A spin glass with local fields on the diamond lattice, repeating every 16 sites

The infinite diamond lattice has sites (0,0,0), (1,1,1), repeated with periods (2,2,0), (2,0,2) and (0,2,2), with metric R² = x² + y² + z². Spins σ = ±1 have H = −Σ J σσ′ − Σ η σ, with bonds on the pairs at R² = 3. The couplings have periods (4,4,0), (4,0,4) and (0,4,4). A cell's sites are a (0,0,0), b (2,2,0), c (1,1,1), d (3,3,1), e (2,0,2), f (0,2,2), g (4,2,2), h (2,4,2), i (3,1,3), j (1,3,3), k (5,3,3), l (3,5,3), m (2,2,4), n (4,4,4), o (3,3,5), p (5,5,5). Two letters name a bond, which may cross into the next cell. Unless listed, J = 1 and η = 0.

Sample 1: J = −1 on aj, bk, dh, mo, no; η = −1 on a, n, o; η = 1 on b, c, e, f; η = −2 on d; η = 2 on j, m.
Sample 2: J = −1 on cf, dg, dh, eo, fj, gp; η = −1 on e; η = 1 on k; η = 2 on d, i, l, n, p.
Sample 3: J = −1 on ai, bl, cf, fo, gp, hp, ln, mp; η = −1 on a, k, p; η = 1 on d, j, l; η = −2 on f, i; η = 2 on c, n.
Sample 4: J = −1 on ad, bk, ce, eo, jm; η = −1 on g; η = −2 on o.

Bound each sample's ground-state energy per cell, E₀, over all configurations of the infinite lattice.

Per cell, E = −S + 2W, where S is the sum of the strengths |J| and |η|, and W is that sum over the broken (positive) terms. A loop with a negative product of J, or a path [a…b] with a negative product of J and its two end fields, must break one of these terms. If such loops and paths are weighted so that those through each term add to at most its strength, their total weight is at most W. Those tried here repeat no letter, paths have at most 6 terms, and loops must close in the infinite lattice.

Sample 1 has S = 45. Its shortest candidates have 3 terms ([ac], [bd], [eo], [fo], [no]), and the best weights give W ≥ 3. Breaking ac, bd, o in every cell (a single letter is a field) would pay for these, but gives [aim] no break. Allowing up to 4, 5, 6 terms (25, 79, 241 candidates) gives 6, 13/2, 8.
The certificate puts weight 1 on [bd], [aie], [caj], [fom], [mpn], bkgphl, dgimjh, [jfceo]. So E₀ ≥ −45 + 2·8 = −29.
Setting σ = −1 only on a, d, o breaks ac, ai, bd, bk, dg, eo, fo, n, so W = 8 and E₀ = −29. The shortest loops and paths proved 38% of W. A ground state can break terms with spare strength only at zero density, and here these are ad, bc, ek, fl, kn, ln, no, d.

Sample 2 has S = 44. Its shortest candidates have 3 terms ([ei], [ek]), and the best weights give W ≥ 1. Breaking e in every cell would pay for these, but gives [dhl] no break. Allowing up to 4, 5, 6 terms (9, 30, 110 candidates) gives 4, 5, 7.
The certificate puts weight 1 on [ek], [dhl], [igp], [dgkn], [ieon], acfomi, [lfjmp]. So E₀ ≥ −44 + 2·7 = −30.
Setting σ = +1 on the whole cell breaks cf, dg, dh, eo, fj, gp, e, so W = 7 and E₀ = −30. The shortest loops and paths proved 14% of W. Strength is spare on ad, aj, bc, bd, bk, bl, ce, hj, hp, ln, np.

Sample 3 has S = 46. Its shortest candidates have 3 terms ([ac], [ad], [ai], [aj], [fj], [fl], [kn], [ln], [np]), and the best weights give W ≥ 5. Breaking kn, np, a, j, l in every cell would pay for these, but gives [cei] no break. Allowing up to 4, 5, 6 terms (24, 78, 270 candidates) gives 7, 7, 9.
The certificate puts weight 1 on [ac], [fj], [fl], [kn], [np], [cei], [dgi], adhpmi, hjmonl. So E₀ ≥ −46 + 2·9 = −28.
Setting σ = −1 only on f, i, l, p breaks ei, fj, gi, hl, im, np, a, k, l, so W = 9 and E₀ = −28. The shortest loops and paths proved 56% of W. Strength is spare on aj, bc, bd, bk, bl, cf, ek, eo, fo, gk, gp.

Sample 4 has S = 35. Its shortest candidates have 5 terms ([gieo], [gkeo]), and the best weights give W ≥ 1. Breaking g in every cell would pay for these, but gives acflhd no break. Allowing up to 6 terms (18 candidates) gives 5.
The certificate puts weight 1/2 on [gkeo], aieofj, adhpmi, adblfj, bkgphl, bcfonk, bceigd, ceknlf, dgimjh, hjmonl. So E₀ ≥ −35 + 2·5 = −25.
Setting σ = +1 only on e, k breaks ad, ei, gk, jm, kn, so W = 5 and E₀ = −25. The shortest loops and paths proved 20% of W. Strength is spare on ac, gp, mo, mp, np, g, o.

All this took 0.2 s, with the cell's loops and paths already listed.